Temple and Schur bounds for Cr₄Ni as a square pyramid

Sites 1, 2, 3, 4 are Cr³⁺ (s = 3/2); site 5 is Ni²⁺ (s = 1). H = Σ J Sᵢ·Sⱼ over 8 bonds (model values, cm⁻¹):
J = 16 on 1–2, 1–4, 3–4
J = 12 on 1–5, 2–5, 3–5, 4–5
J = 11 on 2–3
Bound E(S), the lowest energy of total spin S, and find the ground state's spin.

Bounds are rounded outwards (lower ones down, upper ones up), and the squared elements w and the terms of Schur's sum are rounded up. Errors and differences come from the printed numbers.

With S(…) summing spins, H is H₀ = 16 S(1,3)·S(2,4) + 12 S(1,2,3,4)·S₅ plus V = −5 S₂·S₃. If S(1,3), S(2,4) and S(1,2,3,4) have spins a, b and c, H₀ has Kambe's levels ε = −8 a(a+1) − 8 b(b+1) + 2 c(c+1) + 6 S(S+1) − 12. Also −5 S₂·S₃ ≥ −5×(3/2)×(3/2) = −11.25.

By Weyl, a sector's nth level is at least its nth ε − 11.25; ρ is this bound for n = 2. Its first Kambe state has ⟨H⟩ = η ≥ E, where each bond of V adds J × projection factors × the dot product of the groups it joins. V's squared elements w to other states follow from 6j symbols, and only nonzero ones are listed. Temple gives E ≥ η − Σw/(ρ − η) if η < ρ. The Schur complement gives E ≥ L if L < ρ and Σ w/(ε − 11.25 − L) ≤ η − L.

S = 0, 9 multiplets: (a, b, c) = (3, 3, 1) at ε = −200, (2, 3, 1) at −152, (3, 2, 1) at −152, (2, 2, 1) at −104, …
  η = −200 − 5×(1/2)×(1/2)×(−11) = −186.25, and ρ = −163.25.
  To (2, 3, 1) at −152: w = 5²×1/4 = 6.25
  To (3, 2, 1) at −152: w = 5²×1/4 = 6.25
  To (2, 2, 1) at −104: w = 5²×7/10 = 17.5
  Temple: E ≥ −186.25 − 30/23 ≥ −187.555.
  Schur: L = −187.02 works, as 6.25/23.77 + 6.25/23.77 + 17.5/71.77 ≤ 0.263 + 0.263 + 0.2439 = 0.7699 ≤ 0.77.

S = 1, 24 multiplets: (a, b, c) = (3, 3, 0) at ε = −192, (3, 3, 1) at −188, (3, 3, 2) at −180, (2, 3, 1) at −140, …
  η = −192 − 5×(1/2)×(1/2)×(−12) = −177, and ρ = −199.25.
  To (2, 2, 0) at −96: w = 5²×63/80 < 19.69
  Temple fails, as η ≥ ρ.
  Schur: L = −199.251 works, as 19.69/92.001 ≤ 0.2141 ≤ 22.251. Only L < ρ stops L from rising, although V doesn't couple the first state to the second.

Diagonalization certifies −186.75229 ≤ E(0) ≤ −186.75228. Errors from that upper end, relative to η − E ≈ −186.25 + 186.75228 = 0.50228, with Schur and Ritz keeping the lowest Kambe states exactly:
  Weyl: ≥ −211.25 (4877%)
  Temple: ≥ −187.555 (160%)
  1 state: ≥ −187.02 (53%), ≤ −186.25 (100%)
  3 states: ≥ −186.803 (10%), ≤ −186.529 (44%)
  6 states: ≥ −186.75236 (0.016%), ≤ −186.75140 (0.18%)

For other spins Weyl gives E(2) ≥ −175.25 from (3, 3, 1), E(3) ≥ −131.25 from (3, 3, 2), E(4) ≥ −71.25 from (3, 3, 3), and no less for the rest. That leaves S = 0 and 1 open. With every sector diagonalized, E(0) ≤ −186.75228 and any other spin has E ≥ −177.223, so 0 is lowest, by at least 9.52928 cm⁻¹.